Bounds on LiHe₂H⁶⁺ (line, R = 2 bohr) carried over from other molecules

Two electrons move in the continuum around fixed nuclei: He(1), Li, He(2) and H lie on a line in that order, with spacing R, where R = 2. In atomic units Ĥ = h₁ + h₂ + 1/r₁₂, with h = −∇²/2 − 2/r_He(1) − 3/r_Li − 2/r_He(2) − 1/r_H. Energies omit the nuclear repulsion, 2/2 + 2·6/2 + 3/4 + 4/4 + 2/6 ≈ 9.083. The point group is C∞v, of whose rotations about the z axis only multiples of 45° are used to sort the states. How well do certified results for other charges and sizes bound the energy E of its lowest singlet and triplet, with no new integral?

Bounds are rounded outwards (lower ones down, upper ones up), with L/κ and its weighted sum rounded down. Percentages come from the printed numbers.

Let another molecule have the certified lower bound L, and fit on some of these centres when enlarged κ times. Scaling gives κT − ΣZ/r + 1/r₁₂ ≥ L/κ with its charges Z, where T is the kinetic energy. From a library of solved molecules of comparable charge and size, a linear program picks some, with weights w that use no more repulsion than Ĥ has (Σw ≤ 1), and leave a share t = 1 − Σwκ ≥ 0 of T. If charges totalling z are still missing, they and tT are bounded like a hydrogenic atom, which costs z²/t for singlets and 5z²/(8t) for triplets. Then E is at least Σ wL/κ less that cost. Each row names a molecule, its charges and the centres that it is put on, and κ is the first two centres' distance here over that in the molecule (rounded up if irrational).

singlets of diatomics | L | κ | Z at He(1) | Z at Li | Z at He(2) | Z at H | L/κ | w
Li₂⁴⁺ (3, 3) on He(1), Li | −10.670 | 2/3 = 2/3 | 3 | 3 | 0 | 0 | −16.005 | 0.5
C₂¹⁰⁺ (6, 6) on He(1), Li | −44.857 | 2/1.25 = 1.6 | 6 | 6 | 0 | 0 | −28.036 | 1/12
C₂¹⁰⁺ (6, 6) on Li, He(2) | −44.857 | 2/1.25 = 1.6 | 0 | 6 | 6 | 0 | −28.036 | 1/6
C₂¹⁰⁺ (6, 6) on He(2), H | −44.857 | 2/1.25 = 1.6 | 0 | 0 | 6 | 6 | −28.036 | 1/6
weighted sum |  | 1 | 2 | 3 | 2 | 1 | −19.6842 | 11/12

No charge is missing, so E ≥ −19.6842.

singlets of up to three centres | L | κ | Z at He(1) | Z at Li | Z at He(2) | Z at H | L/κ | w
Be₃¹⁰⁺ (4, 4, 4) on He(1), Li, He(2) | −27.140 | 2/1.25 = 1.6 | 4 | 4 | 4 | 0 | −16.963 | 0.25
Be₃¹⁰⁺ (4, 4, 4) on Li, He(2), H | −27.140 | 2/1.25 = 1.6 | 0 | 4 | 4 | 4 | −16.963 | 0.25
Be₂⁶⁺ (4, 4) on He(1), Li | −18.805 | 2/2.5 = 0.8 | 4 | 4 | 0 | 0 | −23.507 | 0.25
weighted sum |  | 1 | 2 | 3 | 2 | 1 | −14.3583 | 0.75

No charge is missing, so E ≥ −14.3583.

singlets of up to four centres | L | κ | Z at He(1) | Z at Li | Z at He(2) | Z at H | L/κ | w
Be₃¹⁰⁺ (4, 4, 4) on He(1), Li, He(2) | −27.140 | 2/1.25 = 1.6 | 4 | 4 | 4 | 0 | −16.963 | 2/7
HeH₃³⁺ (1, 2, 1, 1) on He(1), Li, He(2), H | −4.582 | 2/3 = 2/3 | 1 | 2 | 1 | 1 | −6.873 | 3/14
LiHeH₂⁵⁺ (1, 3, 2, 1) on He(1), Li, He(2), H | −10.090 | 2/2.5 = 0.8 | 1 | 3 | 2 | 1 | −12.613 | 1/7
LiHeH₂⁵⁺ (2, 1, 3, 1) on H, He(2), Li, He(1) | −9.683 | 2/2.5 = 0.8 | 1 | 3 | 1 | 2 | −12.104 | 3/14
He₃H⁵⁺ (2, 2, 1, 2) on He(1), Li, He(2), H | −6.536 | 2/2.5 = 0.8 | 2 | 2 | 1 | 2 | −8.170 | 1/14
LiHeH₂⁵⁺ (2, 3, 1, 1) on He(1), Li, He(2), H | −10.086 | 2/2.5 = 0.8 | 2 | 3 | 1 | 1 | −12.608 | 1/14
weighted sum |  | 1 | 2 | 3 | 2 | 1 | −12.1991 | 1

No charge is missing, so E ≥ −12.1991. From above, the library's best singlet trial function for this shape, that of HeH₃³⁺ (1, 2, 1, 1) on He(1), Li, He(2), H, with κ = 2/3, has T ≤ 2.865, 1/r₁₂ ≤ 0.925 and Σ1/r ≥ 0.669 at He(1), 3.334 at Li, 0.694 at He(2) and 0.338 at H, so E ≤ 2.865/(2/3)² + (0.925 − 2·0.669 − 3·3.334 − 2·0.694 − 0.338)/(2/3) ≤ −11.765.

triplets of diatomics | L | κ | Z at He(1) | Z at Li | Z at He(2) | Z at H | L/κ | w
Li₂⁴⁺ (3, 3) on He(1), Li | −10.670 | 2/3 = 2/3 | 3 | 3 | 0 | 0 | −16.005 | 0.5
C₂¹⁰⁺ (6, 6) on He(1), Li | −44.837 | 2/1.25 = 1.6 | 6 | 6 | 0 | 0 | −28.024 | 1/12
C₂¹⁰⁺ (6, 6) on Li, He(2) | −44.837 | 2/1.25 = 1.6 | 0 | 6 | 6 | 0 | −28.024 | 1/6
C₂¹⁰⁺ (6, 6) on He(2), H | −44.837 | 2/1.25 = 1.6 | 0 | 0 | 6 | 6 | −28.024 | 1/6
weighted sum |  | 1 | 2 | 3 | 2 | 1 | −19.6792 | 11/12

No charge is missing, so E ≥ −19.6792.

triplets of up to three centres | L | κ | Z at He(1) | Z at Li | Z at He(2) | Z at H | L/κ | w
Be₃¹⁰⁺ (4, 4, 4) on He(1), Li, He(2) | −26.610 | 2/1.25 = 1.6 | 4 | 4 | 4 | 0 | −16.632 | 0.25
Be₃¹⁰⁺ (4, 4, 4) on Li, He(2), H | −26.610 | 2/1.25 = 1.6 | 0 | 4 | 4 | 4 | −16.632 | 0.25
Be₂⁶⁺ (4, 4) on He(1), Li | −18.805 | 2/2.5 = 0.8 | 4 | 4 | 0 | 0 | −23.507 | 0.25
weighted sum |  | 1 | 2 | 3 | 2 | 1 | −14.1928 | 0.75

No charge is missing, so E ≥ −14.1928.

triplets of up to four centres | L | κ | Z at He(1) | Z at Li | Z at He(2) | Z at H | L/κ | w
Be₃¹⁰⁺ (4, 4, 4) on He(1), Li, He(2) | −26.610 | 2/1.25 = 1.6 | 4 | 4 | 4 | 0 | −16.632 | 0.25
LiH₃⁴⁺ (1, 3, 1, 1) on He(1), Li, He(2), H | −7.393 | 2/2.5 = 0.8 | 1 | 3 | 1 | 1 | −9.242 | 0.25
LiHeH₂⁵⁺ (2, 1, 3, 1) on H, He(2), Li, He(1) | −8.648 | 2/2.5 = 0.8 | 1 | 3 | 1 | 2 | −10.810 | 0.25
He₃H⁵⁺ (2, 2, 2, 1) on He(1), Li, He(2), H | −7.023 | 2/2.5 = 0.8 | 2 | 2 | 2 | 1 | −8.779 | 0.25
weighted sum |  | 1 | 2 | 3 | 2 | 1 | −11.3658 | 1

No charge is missing, so E ≥ −11.3658. From above, the library's best triplet trial function for this shape, that of HeH₃³⁺ (1, 2, 1, 1) on He(1), Li, He(2), H, with κ = 2/3, has T ≤ 2.555, 1/r₁₂ ≤ 0.309 and Σ1/r ≥ 0.501 at He(1), 2.315 at Li, 1.314 at He(2) and 0.580 at H, so E ≤ 2.555/(2/3)² + (0.309 − 2·0.501 − 3·2.315 − 2·1.314 − 0.580)/(2/3) ≤ −10.520.

Solving this system directly shows the losses. In brackets is each bound's distance from the direct upper bound, relative to the ionization energy (the ion's ground energy, from a separate trial function, less this level's upper bound: −6.754 + 11.806 = 5.052 for ¹Σ⁺, −6.754 + 10.750 = 3.996 for ³Σ⁺):

spin | direct enclosure | direct, without electron repulsion | carried lower bounds | carried upper bound
singlet | [−11.8069234, −11.8068722] | −13.526 (34%) | −19.6842 (156%), −14.3583 (51%), −12.1991 (7.8%) | −11.765 (0.83%)
triplet | [−10.751293, −10.750816] | −11.292 (14%) | −19.6792 (223%), −14.1928 (86%), −11.3658 (15%) | −10.520 (5.8%)

The carried bounds alone put the triplet at least 0.3992 above the singlet.